Stability against breakup of a biexciton with hole masses 50 and 1 and electron mass 1

Four point charges move in continuous three-dimensional space, with H = Σ pᵢ²/2mᵢ + Σᵢ<ⱼ qᵢqⱼ/rᵢⱼ and ħ = 1. Particles 1 to 4 have charges +1, +1, −1, −1 and masses 50, 1, 1, 1. E is the bottom of the spectrum, at zero total momentum, with identical particles symmetric in space. Labels such as 13 name groups of particles. Is there a bound state, and by how much?

All bounds are rounded outwards (lower ones down, upper ones up), with T and the required −V rounded up. Percentages come from the printed numbers and, except the first trial function's, are rounded down.

By the HVZ theorem the continuum starts at the lowest breakup into two fragments. A trial energy proves binding only against lower bounds on those. A fragment with no attraction counts as 0, and a pair with attraction −g/r and ν = 1/mᵢ + 1/mⱼ has −g²/(2ν). Triples are bounded below by a verified local energy (Barta) or by their pairs. Upper bounds come from Gaussians or from their own breakups. Rounded outwards:
13, 14: g = 1, ν = 1.02, energy [−0.49020, −0.49019]
23, 24: g = 1, ν = 2, energy −0.25
123, 124: [−0.49096, −0.49019], not shown to be below its pair 13
134: [−0.52023, −0.51679], at least 5.4% below its pair 13
234: [−0.26380, −0.26200], at least 4.8% below its pair 23

The breakups, up to symmetry, are:
fragments | their charges | energy
13 + 24 | 0, 0 | [−0.74020, −0.74019]
134 + 2 | −1, +1 | [−0.52023, −0.51679]
123 + 4 | +1, −1 | [−0.49096, −0.49019]
234 + 1 | −1, +1 | [−0.26380, −0.26200]
12 + 34 | +2, −2 | 0
The lowest is 13 + 24.

A first trial function is exp(−Σ aᵢⱼrᵢⱼ²), with a₁₃ = a₁₄ = 0.12, a₂₃ = a₂₄ = 0.029 and the rest zero. Its kinetic energy is (3/2)Σaν ≈ (3/2)(2 × 0.12 × 1.02 + 2 × 0.029 × 2) ≈ 0.541. Each ⟨1/r⟩ is √(8/(πΩ)), where Ω is the pair's resistance in a network of conductances aᵢⱼ: Ω₁₂ = 21.41, Ω₁₃ = Ω₁₄ = 7.522, Ω₂₃ = Ω₂₄ = 20.60, Ω₃₄ = 13.42. The potential energy is 0.3449 − 2 × 0.5818 − 2 × 0.3516 + 0.4356 ≈ −1.086. The total, about −0.545, is 26% short of −0.74020.

Sums of such Gaussians, symmetrized and with every aᵢⱼ locally optimized as a random search adds terms, under a growing cap on their widths, give in ball arithmetic the upper bounds U. Margins are relative, and rounded down.
Gaussians | U | margin below −0.74020 | seconds
1 | −0.643 | −13.2% | 0.02
3 | −0.732 | −1.11% | 0.07
8 | −0.763 | 3.08% | 0.3
20 | −0.77516 | 4.72% | 1
60 | −0.77732 | 5.01% | 2.8
200 | −0.77751 | 5.04% | 13

U first passes −0.74020 with eight Gaussians. The system is bound, by at least 0.0373. A separate splitting of H into triples gives E ≥ −0.8938, so the binding energy is at most 0.154.

In the last trial state (⟨1/r⟩ is rounded so as to raise the energy, and ⟨r⟩ is uncertified):
pairs | qᵢqⱼ | ⟨1/r⟩ | ⟨r⟩ | ⟨r⟩ of the pair alone
12 | +1 | 0.34175 | 3.73 | –
13, 14 | −1 | 0.71358 | 2.37 | 1.53
23, 24 | −1 | 0.41608 | 3.51 | 3.00
34 | +1 | 0.36259 | 3.66 | –
Its potential energy is thus V ≤ −1.5549, and its kinetic energy is found to be T ≤ 0.56947/m₁ + 0.13621/m₂ + 0.31496/m₃ + 0.31496/m₄. For other masses the same state, best dilated, gives E ≤ −V²/(4T). That proves binding if it's below each breakup whose fragments don't have opposite charges, since a 1/r tail binds any that do. For example:
change | T | E ≤ | those breakups ≥ | verdict
m₁ × 0.8 | 0.78037 | −0.7745 | −0.7379 (13 + 24) | bound
m₁ × 1.25 | 0.77525 | −0.7796 | −0.7422 (13 + 24) | bound
m₂ × 0.8 | 0.81158 | −0.7447 | −0.7125 (13 + 24) | bound
m₂ × 1.25 | 0.75028 | −0.8056 | −0.7680 (13 + 24) | bound
m₃ × 0.8 | 0.85626 | −0.7058 | −0.7125 (14 + 23) | undecided
m₃ × 1.25 | 0.71453 | −0.8459 | −0.8598 (13 + 24) | undecided
m₃ and m₄ × 0.8 | 0.93500 | −0.6464 | −0.6160 (13 + 24) | bound
m₃ and m₄ × 1.25 | 0.65154 | −0.9276 | −0.8876 (13 + 24) | bound
At the original masses it's enough that −V ≥ 1.5173 > √(4 × 0.77752 × 0.74020). The repulsions add up to at most 0.7044 and can only raise thresholds, so they could all be 5.3% stronger.

Suppose that only one level of the trial state's symmetry lay below ρ = −0.74020, which isn't proved. With the state's variance of 0.0116 and ρ − U ≥ 0.0373, Temple's inequality would give E ≥ −0.7775101 − 0.0116/0.0373 ≥ −1.089, no better than −0.8938. A further calculation, which weights the residual by the inverse kinetic energy (Lehmann and Goerisch), would give −0.777873. Without the hypothesis, this shows only that some level lies between that value and ρ.